Moment bounds for a ligand-bridged chain of three spin-1 ions, with a hole

The cluster has eight orbitals and nine electrons, with model parameters in eV:
- ions A, B and C: orbitals d₁ and d₂ at ε = −2; U = 3, J = 0.5
- ligands L and M: orbital p at ε = 0; no interaction
Each atom has Σ εᵢnᵢ + U Σ nᵢ↑nᵢ↓, plus Kanamori's (U − 5J/2)nᵢnⱼ − 2J Sᵢ·Sⱼ + J(c†ᵢ↑c†ᵢ↓cⱼ↓cⱼ↑ + h.c.) for each pair of its orbitals. The hopping −t Σσ (c†ᵢσ cⱼσ + h.c.) has t = 0.6 for A(d₁)–L(p), B(d₁)–L(p), B(d₁)–M(p) and C(d₁)–M(p).

E(S) is this finite model's lowest energy with total spin S, measured from −7.5 eV, the rounded minimum without hopping. Do high-degree operators on single atoms or bilinears between atoms give the better lower bound?

Bounds are rounded outwards (lower ones down, upper ones up). Gaps and percentages come from the printed numbers, and those marked ≤ are rounded up.

Writing n(s) for n electrons with spin s, the interacting atoms have these lowest energies at and near their fillings:
- A, B and C: 1(1/2) at −2; 2(0) at −1.5; 2(1) at −2.5; 3(1/2) at 0.5

Without hopping, a lowest state has 2(1) on A, 1(1/2) on L, 2(1) on B, 2(0) on M and 2(1) on C, at −2.5 − 2.5 − 2.5. With it, numerical eigenvectors give E(1/2) ≤ −1.42982, E(3/2) ≤ −1.43708, E(5/2) ≤ −1.43919 and E(7/2) ≤ −0.3248. For certified lower bounds we minimize ⟨H⟩ over symmetric moments that make ⟨X†Y⟩ positive semidefinite for X and Y in one list for the whole cluster, in a state annihilated by Σnᵢ − 9, by the total Sᶻ − S and S⁺, and by operators that lead to an impossible sector. The list always has 1, c, c† and the bilinears within each atom.

One route adds the bilinears between atoms, which gives the D, Q and G conditions. The other makes each interacting atom's density matrix positive, and adds the spin-½ parts of its cubic operators c†cc and quintic ones c†c†ccc, with adjoints, in which just one orbital, a hopping one, appears an odd number of times. For example, with A's orbitals numbered in order, the commutator of c₁↑ with that atom's energy is −2c₁↑ + 3n₁↓c₁↑ + 1.5n₂↑c₁↑ + 2n₂↓c₁↑ − 0.5S⁻₂c₁↓ + 0.5c†₁↓c₂↓c₂↑. Spin dressing adds Sᶻc↑ + S⁻c↓, with an ion's spin and another atom's hopping electron.

constraints | moments for each S | seconds | E(1/2) ≥ | E(3/2) ≥ | E(5/2) ≥ | gap/|E(5/2)|
atomic density matrices | 130, 130, 130 | 0.4 | −2.839 | −2.657 | −2.278 | 58%
those + cubic | 230, 230, 230 | 0.5 | −1.690 | −1.677 | −1.5135 | 5.2%
those + cubic + quintic | 426, 426, 426 | 1.2 | −1.688 | −1.673 | −1.5110 | 5.0%
DQG | 438, 438, 438 | 1.9 | −1.4951 | −1.4724 | −1.43921 | ≤0.01%
DQG + atomic density matrices | 448, 448, 448 | 3.4 | −1.4923 | −1.4712 | −1.43921 | ≤0.01%
both routes | 696, 696, 696 | 4.9 | −1.4793 | −1.4682 | −1.43921 | ≤0.01%
both + spin dressing | 975, 975, 975 | 11 | −1.4495 | −1.4532 | −1.43921 | ≤0.01%

For the sextet, which hopping takes down to −1.44 eV, DQG ends within 0.02 meV, while the atomic route leaves 71.81 meV. The trial states put the quartet 2.11 meV above the sextet, but the best bracket on E(3/2) is 16.12 meV wide, so the table doesn't prove that order. These are some uncertified optimal moments for S = 5/2, each rounded on its own, where a hop is Σσ (c†c + h.c.).

mean of | first row | with cubic | DQG | last row | trial state, symmetrized
electrons in A(d₁) | 1.000 | 0.977 | 0.980 | 0.980 | 0.980
electrons in A(d₂) | 1.000 | 1.000 | 1.000 | 1.000 | 1.000
electrons in L(p) | 1.500 | 1.598 | 1.620 | 1.620 | 1.620
electrons in B(d₁) | 1.000 | 0.850 | 0.800 | 0.800 | 0.800
electrons in B(d₂) | 1.000 | 1.000 | 1.000 | 1.000 | 1.000
spin squared on A | 1.919 | 1.886 | 1.892 | 1.892 | 1.892
spin squared on B | 1.847 | 1.628 | 1.556 | 1.556 | 1.556
hop A(d₁)–L(p) | 0.970 | 0.684 | 0.604 | 0.604 | 0.604
hop L(p)–B(d₁) | 1.059 | 0.985 | 1.054 | 1.054 | 1.054
spin product of A and B | 0.390 | 0.590 | 0.707 | 0.707 | 0.707

Scaling every hopping changes the comparison as follows.

S | factor | E(S) ≤ | with cubic | gap | DQG | gap
1/2 | 0.25 | −0.1676 | −0.2145 | 28% | −0.2101 | 25%
1/2 | 0.5 | −0.5175 | −0.641 | 24% | −0.5663 | 9.4%
1/2 | 2 | −3.7361 | −4.146 | 11% | −3.8278 | 2.5%
1/2 | 4 | −9.4428 | −9.793 | 3.7% | −9.5139 | 0.75%
3/2 | 0.25 | −0.1703 | −0.2136 | 25% | −0.2028 | 19%
3/2 | 0.5 | −0.5236 | −0.636 | 21% | −0.5582 | 6.6%
3/2 | 2 | −3.7119 | −4.115 | 11% | −3.7456 | 0.91%
3/2 | 4 | −9.3930 | −9.726 | 3.5% | −9.4087 | 0.17%
5/2 | 0.25 | −0.17275 | −0.2015 | 17% | −0.17276 | ≤0.01%
5/2 | 0.5 | −0.52871 | −0.5800 | 9.7% | −0.52872 | ≤0.01%
5/2 | 2 | −3.62594 | −3.6979 | 2.0% | −3.62595 | ≤0.01%
5/2 | 4 | −8.55799 | −8.6100 | 0.61% | −8.55800 | ≤0.01%